Random pinning in a harmonic chain of fused hexagons: the zero-point energy

Atoms of mass 1 (A) and 2 (B) on the infinite chain of fused hexagons (two legs ABAB…, with rungs between the A sites) have one displacement x each. An A site (1/2 of all) has 2 leg bonds and 1 rung bond, and a B site has 2 leg bonds. A bond costs ½K(x_i − x_j)², with K = 2 (leg) and 1 (rung), and each B site has a tether 4x². Independently, with probability 1/2, each tether has its stiffness multiplied by 9.
Bound the quantum ground-state energy per atom, e, with ħ = 1.

Bounds and ranges, including those in percent, are rounded outwards (lower ends down, upper ends up). Gaps and other percentages come from the printed bounds.

Let ξ = 1 or 9 be the factor on a tether's stiffness, so that ξ_k = ⟨ξᵏ⟩ = 5, 41, 365, 3281, 29525. With D the force-constant matrix in mass-weighted coordinates, e = ½ tr √D per atom. This is 1.147036 to 1.147037 if every ξ = 1, and 2.092838 to 2.092839 if every ξ = 9. It is jointly concave in the ξ's and, as a trace norm, jointly convex in their square roots. By Jensen's inequality, the uniform crystal with ξ = 5 gives e ≤ 1.722, and that with ξ = 4 = ⟨√ξ⟩² gives e ≥ 1.608. Raising one ξ lowers D^(−1/2), and with it the slope of e in any other, so e is also concave in the probability. Two pure domains thus give e ≥ 1/2 × 1.147036 + 1/2 × 2.092838 ≥ 1.619.

At most μ₀ = 1 mode per atom can have ω > 0. The moments μ_k = tr Dᵏ per atom are sums over closed walks on the atoms. Staying has the weight 5/m on A and (4 + 8ξ)/m on B, and stepping along a bond −K/m. Using one tether j times brings a factor ξ_j:
μ₁ = 7/2 + 2ξ₁ = 27/2
μ₂ = 19 + 8ξ₁ + 8ξ₂ = 387
μ₃ = 116 + 48ξ₁ + 48ξ₂ + 32ξ₃ = 14004
μ₄ = 740 + 352ξ₁ + 320ξ₂ + 256ξ₃ + 128ξ₄ = 529028
μ₅ = 4836 + 2720ξ₁ + 2400ξ₂ + 1920ξ₃ + 1280ξ₄ + 512ξ₅ = 20134116

Now 2e sums ω over the modes, and μ_k sums ω²ᵏ. By Hölder's inequality, e ≤ ½√(μ₀μ₁) ≤ 1.8372 and e ≥ ½√(μ₁³/μ₂) ≥ 1.2607. Polynomials that are nonnegative for ω ≥ 0 and have no odd power beyond ω, summed over the modes, do better:
(ω − 2)²(ω − 6)²(ω² + 16ω + 76) = ω⁶ − 92ω⁴ + 3760ω² − 12288ω + 10944 ≥ 0, so 24576e ≤ 10944μ₀ + 3760μ₁ − 92μ₂ + μ₃, or e ≤ 1.6319.
ω(ω − 3)²(ω − 6)²(11ω³ + 198ω² + 1251ω + 2916) = 11ω⁸ − 1026ω⁶ + 33291ω⁴ − 539460ω² + 944784ω ≥ 0, so 1889568e ≥ 539460μ₁ − 33291μ₂ + 1026μ₃ − 11μ₄, or e ≥ 1.5600.

Such polynomials with n double roots need the moments up to μ_2n, and the best roots are Gauss nodes. The moments are exact, from an expansion in the fluctuations of ξ with the listed number of terms.
n | μ_2n/μ_(2n−1) | terms | e ≥ | e ≤ | gap/upper bound | seconds from n − 1 to n
2 | 37.8 | 20 | 1.594 | 1.628 | 2.1% | 0.002
3 | 38.1 | 41 | 1.61775 | 1.62037 | 0.16% | 0.002
4 | 38.1 | 77 | 1.61867 | 1.62016 | 0.092% | 0.002
5 | 38.1 | 140 | 1.619895 | 1.620063 | 0.010% | 0.003
6 | 38.1 | 247 | 1.620031 | 1.620050 | 0.0012% | 0.004
8 | 38.1 | 716 | 1.620047 | 1.620049 | 0.00012% | 0.005
In all, 1.620047 ≤ e ≤ 1.620049.

The random mixture lies 0.006% to 0.007% above two pure domains. At other probabilities, with n = 15:
probability | μ₁ | μ₂ | e ≥ | e ≤ | excess over domains
0.1 | 7.1 | 105.4 | 1.241657 | 1.241658 | 0.003% to 0.004%
0.25 | 9.5 | 211 | 1.383570 | 1.383571 | 0.005% to 0.007%
0.75 | 17.5 | 563 | 1.856470 | 1.856471 | 0.004% to 0.005%
0.9 | 19.9 | 668.6 | 1.998298 | 1.998299 | 0.001% to 0.003%